Bazley's projection for a perturbed Coulomb problem on the half-line

(a) A particle on the half-line x > 0, with ψ(0) = 0, has H = −d²/dx² + V with V = V₀ + P, V₀ = −4/x and P = 3x²/10 (ħ²/2m = 1). E₀ is its lowest energy. Bound E₀ from below using only matrix elements of 1/P.
(b) As in (a), with V₀ = −6/x.

Bounds are rounded outwards (lower ones down, upper ones up). Gaps and percentages come from the rounded numbers as printed.

(a) Writing ψ = xf(x) makes f a radial function in 3 dimensions, with ∇²f = f″ + 2f′/x and weight x².

With V₀ alone the levels are eₙ = −4/(n + 1)², so E₀ ≥ −4. As P > 0, Cauchy–Schwarz gives P ≥ Σ|φᵢ⟩(M⁻¹)ᵢⱼ⟨φⱼ| over the first few eigenfunctions, with Mᵢⱼ = (φᵢ, φⱼ/P). This leaves all other levels unmoved. Here 1/P = 10/(3x²). In units of ‖φ₀‖², the weighted integral of xⁿe^(−kx) is 32(n + 2)!/k^(n + 3).

Start with φ₀ = e^(−2x):
  M₀₀ = ∫(10/(3x²))e^(−4x) = 80/3
The lowest level moves to −4 + 3/80 = −317/80, which is under e₁ = −1 and so bounds E₀.

Add φ₁ = (1 − x)e^(−x), of energy −1 and squared norm 8:
  M₀₁ = ∫(10/(3x²) − 10/(3x))e^(−3x) = 320/9 − 320/27 = 640/27
  M₁₁ = ∫(10/(3x²) − 20/(3x) + 10/3)e^(−2x) = 160/3 − 160/3 + 80/3 = 80/3
On this span the operator is diag(e) + M⁻¹diag(‖φ‖²) = [[−5197/1360, −108/85], [−27/170, 73/170]]. Its characteristic equation 13600E² + 46130E − 25061 = 0 has no root below −3.869, which is under e₂ = −4/9 and so bounds E₀.

Upper bound. Take f = (1 − x/3)φ with φ = e^(−5x/3). Averaging over the normalized φ², ⟨xⁿ⁺¹⟩/⟨xⁿ⟩ = 3(n + 3)/10, so ⟨1/x⟩ = 5/3, ⟨x⟩ = 9/10, ⟨x²⟩ = 27/25, ⟨x³⟩ = 81/50 and ⟨x⁴⟩ = 729/250. Then
  norm = ⟨x²/9 − 2x/3 + 1⟩ = 3/25 − 3/5 + 1 = 13/25
  kinetic = ⟨25x²/81 − 20x/9 + 4⟩ = 1/3 − 2 + 4 = 7/3
  potential = ⟨x⁴/30 − x³/5 + 3x²/10 − 4x/9 + 8/3 − 4/x⟩ = 243/2500 − 81/250 + 81/250 − 2/5 + 8/3 − 20/3 = −10757/2500
and E₀ ≤ (7/3 − 10757/2500)/(13/25) = −14771/3900 < −3.7874.

So −3.8690 ≤ E₀ ≤ −3.7874, a gap of 39% of the shift that P causes (0.208). Numerically (uncertified) E₀ ≈ −3.79207. On the same scale the lower bounds −4.0000, −3.9625 and −3.8690 miss it by 100%, 82% and 37%, and the upper by 2.2%.

(b) With V₀ alone the levels are eₙ = −9/(n + 1)², so E₀ ≥ −9. Here 1/P = 10/(3x²). In units of ‖φ₀‖², the weighted integral of xⁿe^(−kx) is 108(n + 2)!/k^(n + 3).

Start with φ₀ = e^(−3x):
  M₀₀ = ∫(10/(3x²))e^(−6x) = 60
The lowest level moves to −9 + 1/60 = −539/60, which is under e₁ = −9/4 and so bounds E₀.

Add φ₁ = (1 − 3x/2)e^(−3x/2), of energy −9/4 and squared norm 8:
  M₀₁ = ∫(10/(3x²) − 5/x)e^(−9x/2) = 80 − 80/3 = 160/3
  M₁₁ = ∫(10/(3x²) − 10/x + 15/2)e^(−3x) = 120 − 120 + 60 = 60
On this span the operator is diag(e) + M⁻¹diag(‖φ‖²) = [[−3033/340, −48/85], [−6/85, −549/340]]. Its characteristic equation 6800E² + 71640E + 97677 = 0 has no root below −8.927, which is under e₂ = −1 and so bounds E₀.

Upper bound. Take f = φ = e^(−3x). Averaging over the normalized φ², ⟨xⁿ⁺¹⟩/⟨xⁿ⟩ = (n + 3)/6, so ⟨1/x⟩ = 3 and ⟨x²⟩ = 1/3. Then
  norm = 1
  kinetic = 9
  potential = ⟨3x²/10 − 6/x⟩ = 1/10 − 18 = −179/10
and E₀ ≤ (9 − 179/10) = −89/10 = −8.9.

So −8.9270 ≤ E₀ ≤ −8.9000, a gap of 27% of the shift that P causes (0.0982). Numerically (uncertified) E₀ ≈ −8.90185. On the same scale the lower bounds −9.0000, −8.9834 and −8.9270 miss it by 100%, 83% and 26%, and the upper by 1.9%.